Landau levels with both Rashba and Dresselhaus coupling

An electron in the continuum plane has H = ½π² + 0.6(σ_xπ_y − σ_yπ_x) + 0.8(σ_xπ_x − σ_yπ_y), with π = p + (−y, x) for a field B = 2, Pauli matrices σ and ħ = m = e = 1. With n the Landau index, the parity (−1)ⁿσ_z is conserved. Enclose E, the second Landau level of parity −1.

Bounds, including intermediate ones, are rounded outwards (lower ones down, upper ones up). Relative gaps and percentages come from the printed numbers.

The state (n, σ_z) has energy 2(n + ½). The Rashba term joins (n, ↑) to (n + 1, ↓), with the squared element 2·2·0.6²(n + 1) = 1.44(n + 1). The Dresselhaus term joins (n, ↓) to (n + 1, ↑), with 2.56(n + 1). The sector is a chain with energies aᵢ and bonds bᵢ from i to i + 1:
i | n, spin | aᵢ | bᵢ²
0 | 0, ↓ | 1 | 2.56
1 | 1, ↑ | 3 | 2.88
2 | 2, ↓ | 5 | 7.68
3 | 3, ↑ | 7 | 5.76
4 | 4, ↓ | 9 | 12.8
5 | 5, ↑ | 11 | 8.64
6 | 6, ↓ | 13 | 17.92
7 | 7, ↑ | 15 | 11.52
8 | 8, ↓ | 17 | 23.04
9 | 9, ↑ | 19 | 14.4
10 | 10, ↓ | 21 | 28.16
11 | 11, ↑ | 23 | 17.28

Cutting the chain gives upper bounds. For lower bounds, Cauchy–Schwarz trades each bond b of the tail for shifts −w and −b²/w of its two sites. If the tail then stays above ε, there are at most as many levels below ε as negative pivots dᵢ = aᵢ − ε − bᵢ²/dᵢ₊₁.

Keep 5 sites, with w alternating between 1.7 and 0.96 from b₄ on. Site 5 becomes 11 − 0.96 − 12.8/1.7 ≥ 2.510, and site 6 becomes 13 − 1.7 − 8.64/0.96 ≥ 2.300. Every two sites these rise by 0.99 and 1.0. At ε = 2.092:
  d₄ = 6.908 − 1.7 ≈ 5.208
  d₃ = 4.908 − 5.76/5.208 ≈ 3.80201
  d₂ = 2.908 − 7.68/3.80201 ≈ 0.88802
  d₁ = 0.908 − 2.88/0.88802 ≈ −2.3352
  d₀ = −1.092 + 2.56/2.3352 ≈ 0.0043
With one negative pivot, E ≥ 2.092. The plain cut at ε = 2.150 has
  d₄ = 6.85
  d₃ = 4.85 − 5.76/6.85 ≈ 4.00912
  d₂ = 2.85 − 7.68/4.00912 ≈ 0.93437
  d₁ = 0.85 − 2.88/0.93437 ≈ −2.2323
  d₀ = −1.15 + 2.56/2.2323 ≈ −0.0032
With two negative pivots, E ≤ 2.150.

Keep 10 sites, with w alternating between 0.83 and 1.5 from b₉ on. Site 10 becomes 21 − 1.5 − 14.4/0.83 ≥ 2.15060240, and site 11 becomes 23 − 0.83 − 28.16/1.5 ≥ 3.39666666. Every two sites these rise by 0.53 and 0.59. At ε = 2.09728810:
  d₉ = 16.9027119 − 0.83 ≈ 16.0727119
  d₈ = 14.9027119 − 23.04/16.0727119 ≈ 13.46922637
  d₇ = 12.9027119 − 11.52/13.46922637 ≈ 12.047428925
  d₆ = 10.9027119 − 17.92/12.047428925 ≈ 9.4152575965
  d₅ = 8.9027119 − 8.64/9.4152575965 ≈ 7.9850524614
  d₄ = 6.9027119 − 12.8/7.9850524614 ≈ 5.2997167961
  d₃ = 4.9027119 − 5.76/5.2997167961 ≈ 3.81586137164
  d₂ = 2.9027119 − 7.68/3.81586137164 ≈ 0.8900601677
  d₁ = 0.9027119 − 2.88/0.8900601677 ≈ −2.333024407
  d₀ = −1.0972881 + 2.56/2.333024407 ≈ 0.000000035
With one negative pivot, E ≥ 2.09728810. The plain cut at ε = 2.09728857 has
  d₉ = 16.90271143
  d₈ = 14.90271143 − 23.04/16.90271143 ≈ 13.539616515
  d₇ = 12.90271143 − 11.52/13.539616515 ≈ 12.0518749246
  d₆ = 10.90271143 − 17.92/12.0518749246 ≈ 9.4158058562
  d₅ = 8.90271143 − 8.64/9.4158058562 ≈ 7.98510542453
  d₄ = 6.90271143 − 12.8/7.98510542453 ≈ 5.29972695835
  d₃ = 4.90271143 − 5.76/5.29972695835 ≈ 3.815862985681
  d₂ = 2.90271143 − 7.68/3.815862985681 ≈ 0.890060548975
  d₁ = 0.90271143 − 2.88/0.890060548975 ≈ −2.3330234909
  d₀ = −1.09728857 + 2.56/2.3330234909 ≈ −0.0000000043
With two negative pivots, E ≤ 2.09728857.

In exact arithmetic, with gaps relative to the cyclotron energy 2:
sites | first w | lower | upper | relative gap | seconds
2 | 2.1 | 1.4 | 3.9 | 1.3 | 0.03
3 | 2.1 | 2.04 | 2.94 | 0.45 | 0.03
4 | 1.2 | 2.07 | 2.30 | 0.12 | 0.03
5 | 1.7 | 2.092 | 2.150 | 0.029 | 0.03
6 | 0.92 | 2.0972 | 2.1042 | 0.0035 | 0.03
8 | 0.86 | 2.097287 | 2.097370 | 4.2e-5 | 0.04
10 | 0.83 | 2.09728810 | 2.09728857 | 2.4e-7 | 0.04
12 | 0.81 | 2.0972881122 | 2.0972881138 | 8.0e-10 | 0.04

The eigenstate's weights on sites 0 to 9 are about 0.2321, 0.1092, 0.3969, 0.2093, 0.0429, 0.0086, 8.4e-4, 1.0e-4, 6.6e-6 and 5.9e-7 (uncertified). They give ⟨σ_z⟩ ≈ −0.346. Second-order perturbation theory from site 1 gives 3 + 2.56/2 − 2.88/2 ≈ 2.840, which is above the best upper bound by 37% of 2.

The first three levels of each parity:
parity | level | lower | upper
+1 | 1 | 0.11947 | 0.11948
+1 | 2 | 1.88428 | 1.88429
+1 | 3 | 3.90981 | 3.90982
−1 | 1 | −0.09017 | −0.09016
−1 | 2 | 2.09728 | 2.09729
−1 | 3 | 4.10977 | 4.10978
The ground level has parity −1, and the first gap lies between 0.20963 and 0.20965.